Bose–Bose mixture on the triangular lattice at filling 1/2 + 1/2

Each site of the infinite triangular lattice holds any number of bosons a and b, with n = n_a + n_b. A site has 6 neighbours.
H = −Σ_⟨ij⟩ K_ij + Σ u_i, with K_ij = a_i†a_j + ½b_i†b_j + h.c. and u = 30n_a(n_a − 1) + 60n_b(n_b − 1) + 90n_a n_b.
Bound e, the lowest energy per site at mean density ⟨n_a⟩ = 1/2 and ⟨n_b⟩ = 1/2.

Bounds and percentage ranges are rounded outwards (lower ends down, upper ends up). Gaps and other percentages come from the printed numbers.

Anderson's bound writes H as a sum of overlapping cluster Hamiltonians h, each at least its lowest level. A chemical potential handles the density: replacing u by v = u − 4n_a − 5n_b shifts e by −4.5. Each h conserves N = Σ n, so small N can be diagonalized (levels at or near the minimum are rounded down, to certified floors). For the tail of large N, h is bounded by a sum of one-site floors, since K_ij ≤ κ_i + κ_j with κ = n_a + ½n_b, and minimizing over the composition gives u ≥ 30n² − 30n_a − 60n_b. Of the coefficients of n_a and n_b, the lower is used for n.
A bond has h = −K₁₂ + (1/6)(v₁ + v₂). On |a, b⟩, |ab, 0⟩ (symmetrized) it is [−3/2, −3/2; −3/2, 27/2]. For N = 0…4 the lowest levels, with their (N_a, N_b), are 0, −1.667 (1, 0), −1.7185 (2, 0), 5.864 (3, 0), 16.242 (4, 0). For whole n the floor is 5n² − (34/3)n ≥ 10n − 68/3 on each end, so h ≥ 10N − 136/3, which is at least 4.6666 from N = 5 on. So e ≥ 4.5 + 3 × (−1.7185) ≥ −0.656.

Trial states bound e from above. The best Gutzwiller product of one-site states that was found without phase separation has n = 1. On-site energy 0 and hopping 0 give e ≤ 0.000. Products of clusters of 2 sites, holding 1/6 of the bonds, give −0.018. Those of 3 sites, holding 1/3 of the bonds, give −0.039. Separating the species, each at density 1, in a Mott state dressed with particle–hole pairs, gives 1/2 × (−0.1976) + 1/2 × (−0.0249), or e ≤ −0.111.

In the table, a cluster's bonds first have equal weights within a class, each with its share of its ends. Then each u, n_a, n_b and bond gets its own weight. The chemical potential is optimized for every entry. Sectors up to the listed N are certified one by one, on symmetric states, which hold the lowest level by Perron–Frobenius. Gaps from the reweighted bounds to −0.111 are relative to T = 0.221, the size of the retained hopping energy in the phase-separated state.
clusters | sites | N ≤ | states in the largest sector | e ≥ (equal) | e ≥ (reweighted) | gap | seconds
bonds | 2 | 18 | 50 | −0.653 | −0.653 | 245% | 0.7
pairs of adjacent bonds | 3 | 10 | 225 | −0.451 | −0.391 | 127% | 3
triangles | 3 | 8 | 42 | −0.381 | −0.381 | 122% | 0.2
two triangles on one bond | 4 | 13 | 2680 | −0.299 | −0.275 | 74% | 10

Once averaged over the lattice's symmetries, a state has the same ⟨n⟩, ⟨u⟩ and ⟨K⟩ throughout each class, and reweighting exploits that. The optimum of the equally weighted two triangles on one bond has these uncertified averages:
part | averages | its best share of the class's u or K
α: 2 sites of degree 2 | ⟨n⟩ = 1.00, ⟨u⟩ = 0.327 | 0.10
β: 2 sites of degree 3 | ⟨n⟩ = 1.00, ⟨u⟩ = 0.331 | 0.90
4 bonds α–β | ⟨K⟩ = 0.21 | 0.67
1 bond β–β | ⟨K⟩ = 0.20 | 0.33
After reweighting, ⟨u⟩ = 0.322 on sites and ⟨K⟩ = 0.20 on bonds. Leaving the weights of n, of u or of the bonds unoptimized gives −0.290, −0.296 or −0.287. With all weights free, also making equivalent sites agree on every P(n) up to n = 4 gives −0.274. At the reweighted optimum (−0.275) the 4-site cluster has N = 4 (other N have weight under 0.01). Thus −0.274 ≤ e ≤ −0.111, and the Gutzwiller bound is too high by 50% to 124% of T.

With the hopping scaled by s, using reweighted triangles (the Gutzwiller bound stays at 0):
s | e ≥
1/4 | −0.022
1/2 | −0.091
3/4 | −0.209
5/4 | −0.607
3/2 | −0.889
2 | −1.614
As e is concave in s, the true hopping energy at s = 1 is at least (−1.614 + 0.111)/1 = −1.503 and at most (−0.111 + 0.022)/0.75 < −0.118.